A lower bound from overlapping impurity models for a 14-site piece of the square lattice in the Hubbard model

The sites, with one orbital each, lie on a square grid:

 1   2   3   4   5
 6   7   8   9  10
11  12      13  14

The 19 nearest-neighbour bonds are 1–2–3–4–5, 6–7–8–9–10, 11–12, 13–14, 1–6, 2–7, 3–8, 4–9, 5–10, 6–11, 7–12, 9–13 and 10–14. The Hamiltonian is H = −t Σ hᵢⱼ + Σ εᵢnᵢ + U Σ nᵢ↑nᵢ↓, where hᵢⱼ = Σσ (c†ᵢσ cⱼσ + h.c.) hops along a bond. Here t = 1 and U = 3, so energies are in units of t. The site energy εᵢ is −3 on sites 7 and 9, and 0 elsewhere.

We bound E₀, the lowest energy of this finite lattice model with seven electrons, by writing H as small impurity models plus free electrons.

Bounds are rounded outwards (lower ones down, upper ones up, after a tiny safety margin that can shift even round values). Gaps and their percentages come from the printed numbers.

The one-electron levels are −4.382, −3.928, −1.598, −1.373, −1.204, −1, −0.534, 0.062, 0.104, 0.838, 1, 1.535, 2.028 and 2.452, so seven free electrons leave an open shell, with one in the orbital at −1.373. The best determinant found gives −17.382 and a Lanczos vector of spin 1/2 over 364,364 determinants gives E₀ ≤ −17.975. The difference, 0.593, serves as the correlation energy.

Let P be the spin-summed density matrix of free electrons at a temperature τ. For τ = 0.2, the best of seven tried for single sites, the chemical potential is −1.43 and the occupations, each rounded from its full value, are over 1.99 (×2), 1.40, 0.87, 0.49, 0.21, 0.02 and under 0.01 (×7). In P, site i is tied to just one other orbital, its bath fᵢ ∝ Σ Pᵢⱼcⱼ over j ≠ i. Since 3n↑n↓ = 1.5(n − 1)² + 1.5(n − 1), we take from H, for each site, the two-orbital piece 1.5(nᵢ − 1)² − vΣσ(c†ᵢσfᵢσ + h.c.) + a(nᵢ − 1) + b(Σσ f†ᵢσfᵢσ − 1), with fᵢ normalized. What remains has no interaction, and the lowest energies of all the parts add up to a lower bound, although the fᵢ overlap. A piece's lowest energy is taken over all electron numbers. Below, fᵢ is row i of 100P, rounded and without its smallest entries, for the first of the equivalent sites; v, a and b are tuned; and the slack is the piece's mean in the symmetry-averaged trial state less its bound.

sites | fᵢ ∝ | v | a | b | energy ≥ | slack
1, 5 | 24c₂ + 23c₆ + 16c₃ + 13c₁₁ + 9c₄ + 7c₇ − 7c₉ + 6c₅ + 2c₁₂ − 2c₁₃ | 0 | 1.5 | 0 | −0.0001 | 0.015
2, 4 | 38c₃ + 33c₇ + 24c₁ + 20c₄ + 18c₈ + 13c₆ + 9c₅ − 9c₉ − 9c₁₃ − 7c₁₄ − 4c₁₀ − 3c₁₁ | 0.23 | 1.72 | 0.1 | −0.4034 | 0.045
3 | 38c₂ + 38c₄ + 24c₈ + 16c₁ + 16c₅ − 15c₁₁ − 15c₁₄ − 14c₁₂ − 14c₁₃ − 5c₆ + 5c₇ + 5c₉ − 5c₁₀ | 0.57 | 1.96 | 0.31 | −0.9602 | 0.032
6, 10 | 36c₇ + 28c₁₁ + 23c₁ + 21c₁₂ + 13c₂ + 6c₁₄ − 5c₃ − 4c₄ − 4c₉ + 4c₁₀ + 3c₁₃ − 2c₈ | 0.23 | 1.58 | 0.02 | −0.3711 | 0.064
7, 9 | 42c₁₂ + 37c₈ + 36c₆ + 33c₂ + 14c₁₁ − 9c₄ + 7c₁ − 7c₅ + 5c₃ − 4c₁₀ − 3c₉ | 0.56 | −0.05 | 0.25 | −0.6076 | 0.142
8 | 37c₇ + 37c₉ + 24c₃ + 18c₂ + 18c₄ − 9c₁₁ − 9c₁₄ − 2c₆ − 2c₁₀ | 0.31 | 1.89 | 0.14 | −0.5997 | 0.061
11, 14 | 28c₆ + 20c₁₂ − 15c₃ + 14c₇ + 13c₁ − 9c₈ − 7c₄ + 7c₁₄ + 6c₁₀ + 5c₁₃ − 3c₂ | 0.14 | 1.58 | 0.06 | −0.2141 | 0.027
12, 13 | 42c₇ + 21c₆ + 20c₁₁ − 14c₃ − 9c₄ + 5c₁₄ + 4c₁₃ + 3c₁₀ + 2c₁ − 2c₅ | 0.11 | 1.63 | 0.05 | −0.2071 | 0.031

The 14 pieces add up to at least −5.1667. H's one-body matrix less theirs has eigenvalues e = −4.385, −3.838, −2.718, −2.670 (twice), −2.667, −2.656, −1.943, −1.794, −1.096, −0.754, −0.534, 0.183 and 0.362, and the remainder is Σ e(n − 1) over those orbitals, plus Σεᵢ + (U/2)(7 − 14) = −16.5. With 7 electrons Σ e(n − 1) is at least 2.628, so E₀ ≥ −16.5 + 2.628 − 5.1667 = −19.0387. The 14 pieces' slacks add up to 0.741, which is 70% of the 1.0637 between this and the upper bound.

With P unrounded, τ sets how far the baths reach. A piece can also be a bond with its baths (orthogonalized to it and each other), any one-body terms and tuned shares of U. Each bound is found and verified in about 0.2 s for sites and 1.8 s for bonds, and gaps are shares of the correlation energy.

τ | neighbours' share of Σ Pᵢⱼ², i ≠ j | E₀ ≥ from 14 sites | gap | E₀ ≥ from 19 bonds | gap
0.1 | 68% | −19.112 | 192% | −18.704 | 123%
0.2 | 77% | −19.027 | 177% | −18.646 | 113%
0.3 | 81% | −19.052 | 182% | −18.621 | 109%
0.5 | 86% | −19.228 | 211% | −18.585 | 103%
0.7 | 89% | −19.318 | 226% | −18.573 | 101%
1 | 92% | −19.360 | 234% | −18.597 | 105%
2 | 97% | −19.380 | 237% | −18.663 | 116%

Without baths, the bounds and gaps are −20.223 (379%) for sites, −19.795 (307%) for bonds, −19.399 (240%) for triples and −19.071 (185%) for connected sets of four. At best, −18.573 ≤ E₀ ≤ −17.975. At other U, the best of those temperatures give:

U | best determinant | E₀ ≤ | τ | E₀ ≥ from sites | gap | τ | E₀ ≥ from bonds | gap
0.5 | −20.4565 | −20.4730 | 0.1 | −20.6007 | 774% | 0.1 | −20.5228 | 302%
1 | −19.770 | −19.838 | 0.1 | −20.122 | 418% | 0.3 | −19.976 | 203%
2 | −18.509 | −18.783 | 0.2 | −19.458 | 246% | 0.5 | −19.149 | 134%
4 | −16.500 | −17.367 | 0.3 | −18.743 | 159% | 0.7 | −18.165 | 92%
8 | −14.995 | −16.096 | 0.3 | −18.215 | 192% | 1 | −17.335 | 113%